Intermediate Hamiltonians for a double Gaussian well

In the continuum in three dimensions, H = −∇² + V(r) (ħ = 1, mass ½), with V(r) = −50e^(−r²) + 20e^(−4r²). Bound the lowest level E with ℓ = 0 and with ℓ = 1, by splitting off a solvable Coulomb Hamiltonian H₀ and projecting the rest on N functions. Errors, in brackets, are relative to the binding energy.

Bounds are rounded outwards (lower ones down, upper ones up), and the Sturmians' κ and Z in the safe direction. Errors come from the printed numbers.

Write H = H₀ + W with W > 0. By Cauchy–Schwarz, W ≥ Σ|i⟩(B⁻¹)ᵢⱼ⟨j| for any N functions, where Bᵢⱼ = ⟨i|1/W|j⟩. Bazley takes H₀'s lowest eigenstates, so the levels are bounded below by those of an N×N matrix, but capped at the first level of H₀ that is left out. Ritz's upper bound uses ⟨i|W|j⟩ in place of B⁻¹. Integrals and eigenvalues are enclosed in interval arithmetic, and errors are measured from the middle of a validated node count's interval. The tables give that matrix's lowest eigenvalue, the cap, and the resulting bounds.

For ℓ = 0, −22.748897 < E < −22.748896, and the next level is between −7.055 and −7.054. The base potential −21/r leaves W = 21/r − 50e^(−r²) + 20e^(−4r²). H₀'s levels begin −441/4, −441/16 and −49/4, and its first two reduced radial functions are r e^(−21r/2) and (1 − 21r/4)r e^(−21r/4). In the first, ⟨1/W⟩ ≈ 0.01013892, whose inverse 98.6298 replaces ⟨W⟩ ≈ 189.894. For N = 2, with normalized functions, B ≈ [[0.01013892, −0.01096537], [−0.01096537, 0.2282472]] and B⁻¹ ≈ [[104.035, 4.99802], [4.99802, 4.62133]].
N | matrix's lowest | cap | lower | Ritz | lower, next level
1 | −11.62 | −441/16 | −27.6 (21%) | 80 (452%) | −27.6 (291%)
2 | −24.32 | −49/4 | −24.4 (7.3%) | −22.35 (1.8%) | −12.25 (74%)
3 | −24.22 | −441/64 | −24.3 (6.8%) | −22.40 (1.5%) | −8.66 (23%)
4 | −24.13 | −4.41 | −24.2 (6.4%) | −22.43 (1.4%) | −8.52 (21%)
6 | −24.06 | −9/4 | −24.1 (5.9%) | −22.46 (1.3%) | −8.34 (18%)
The cap sets the lower bound on E at N = 1.

The deeper base −66/r, tuned for N = 6, has the levels −1089, −272.25 and −121. In its lowest state, ⟨1/W⟩ ≈ 0.000708496, whose inverse 1411.44 replaces ⟨W⟩ ≈ 2147.92. For N = 2, with normalized functions, B ≈ [[0.000708496, −0.000277234], [−0.000277234, 0.00306746]] and B⁻¹ ≈ [[1463.19, 132.241], [132.241, 337.954]].
N | matrix's lowest | cap | lower | Ritz | lower, next level
1 | 322.4 | −272.25 | −273 (1100%) | 1059 (4760%) | −273 (3770%)
2 | 16.78 | −121 | −121.0 (432%) | 37.5 (265%) | −121 (1620%)
3 | −18.26 | −68.0625 | −68.1 (199%) | −14.6 (36%) | −68.1 (865%)
4 | −22.8043 | −43.56 | −43.6 (92%) | −22.62 (0.57%) | −43.6 (518%)
6 | −22.8269 | −1089/49 | −22.827 (0.34%) | −22.696 (0.23%) | −22.3 (216%)
The cap sets the lower bound on E at N = 1, 2, 3 and 4.

Bound Coulomb states are not complete, but the Sturmians Sₙ, which are r e^(−κr) times Laguerre polynomials orthonormal in the weight 1/r, are. With a base −Z/r, they make H₀ + κ² diagonal, with entries 2κ(n + 1) − Z for n = 0, 1, …. Projecting W on Sₙ/r then proves E ≥ −κ² if that diagonal plus B⁻¹ is positive, and no omitted entry is negative. Any Z ≥ 20 keeps W positive, and Z is taken about as large as the omitted entries allow. The Ritz column uses its own κ, at which −κ² is its result. For N = 1, κ = 5.25 and Z = 21 give the entries −10.5 and 0, and B⁻¹ ≈ 12.5561 lifts the first to 2.1. For N = 2, κ = 4.79 and Z = 28.7 give the entries −19.12, −9.54 and 0.04. Then B ≈ [[0.04751320, −0.01307923], [−0.01307923, 0.06900284]], and the sum [[3.08540, 4.20895], [4.20895, 5.74995]] has determinant 0.026.
N | κ | Z | lower | Sturmian Ritz | time
1 | 5.25 | 21 | −27.6 (21%) | −15.1 (34%) | 0.2 s
2 | 4.79 | 28.7 | −22.95 (0.88%) | −21.92 (3.6%) | 0.5 s
3 | 4.7727 | 38 | −22.779 (0.13%) | −22.51 (1.1%) | 0.7 s
4 | 4.77058 | 47 | −22.7585 (0.042%) | −22.706 (0.19%) | 1.1 s
6 | 4.769642 | 66 | −22.74949 (0.0026%) | −22.7460 (0.013%) | 1.7 s
From below, three Sturmians beat the best result with six bound states.

For ℓ = 1, −15.11601 < E < −15.11600, and the next level is between −1.673 and −1.672. With the base −21/r, H₀'s levels begin −441/16, −49/4 and −441/64, and its first two reduced radial functions are r²e^(−21r/4) and (1 − 7r/4)r²e^(−7r/2). In the first, ⟨1/W⟩ ≈ 0.153289, whose inverse 6.52363 replaces ⟨W⟩ ≈ 25.0786. For N = 2, with normalized functions, B ≈ [[0.1532888, −0.09341695], [−0.09341695, 0.2107309]] and B⁻¹ ≈ [[8.93838, 3.96238], [3.96238, 6.50191]].
N | matrix's lowest | cap | lower | Ritz | lower, next level
1 | −21.04 | −49/4 | −21.1 (40%) | −2.4 (84%) | −12.3 (635%)
2 | −19.75 | −441/64 | −19.8 (31%) | −12.2 (19%) | −6.90 (313%)
3 | −19.14 | −4.41 | −19.2 (27%) | −13.2 (13%) | −4.63 (177%)
4 | −18.83 | −49/16 | −18.9 (25%) | −13.6 (10%) | −4.63 (177%)
6 | −18.55 | −441/256 | −18.6 (23%) | −13.8 (8.7%) | −4.63 (177%)

The deeper base −52/r, tuned for N = 6, has the levels −169, −676/9 and −42.25. In its lowest state, ⟨1/W⟩ ≈ 0.00431696, whose inverse 231.644 replaces ⟨W⟩ ≈ 307.081. For N = 2, with normalized functions, B ≈ [[0.004316965, −0.001922786], [−0.001922786, 0.01347871]] and B⁻¹ ≈ [[247.361, 35.2869], [35.2869, 79.2249]].
N | matrix's lowest | cap | lower | Ritz | lower, next level
1 | 62.64 | −676/9 | −75.2 (397%) | 139 (1020%) | −75.2 (4400%)
2 | −9.98 | −42.25 | −42.3 (180%) | −4.1 (73%) | −42.3 (2430%)
3 | −15.115323 | −27.04 | −27.1 (79%) | −15.102 (0.093%) | −27.1 (1520%)
4 | −15.11756 | −169/9 | −18.8 (24%) | −15.1099 (0.040%) | −18.8 (1020%)
6 | −15.11786 | −169/16 | −15.1179 (0.013%) | −15.1133 (0.018%) | −10.57 (532%)
The cap sets the lower bound on E at N = 1, 2, 3 and 4.

With Sturmians, the entries are 2κ(n + 2) − Z. For N = 1, κ = 3.984 and Z = 23.8 give the entries −7.864 and 0.104, and B⁻¹ ≈ 7.86538 lifts the first to 0.0014. For N = 2, κ = 3.906 and Z = 31 give the entries −15.376, −7.564 and 0.248. Then B ≈ [[0.06293236, −0.01230979], [−0.01230979, 0.05960001]], and the sum [[1.18306, 3.42011], [3.42011, 9.92091]] has determinant 0.040.
N | κ | Z | lower | Sturmian Ritz | time
1 | 3.984 | 23.8 | −15.88 (5.1%) | −12.9 (15%) | 0.2 s
2 | 3.906 | 31 | −15.26 (0.95%) | −14.28 (5.5%) | 0.5 s
3 | 3.8948 | 38 | −15.170 (0.36%) | −14.97 (0.97%) | 0.9 s
4 | 3.8895 | 46 | −15.129 (0.086%) | −14.99 (0.83%) | 1.2 s
6 | 3.88814 | 62 | −15.1177 (0.011%) | −15.1093 (0.044%) | 1.8 s
From below, six Sturmians beat the best result with six bound states.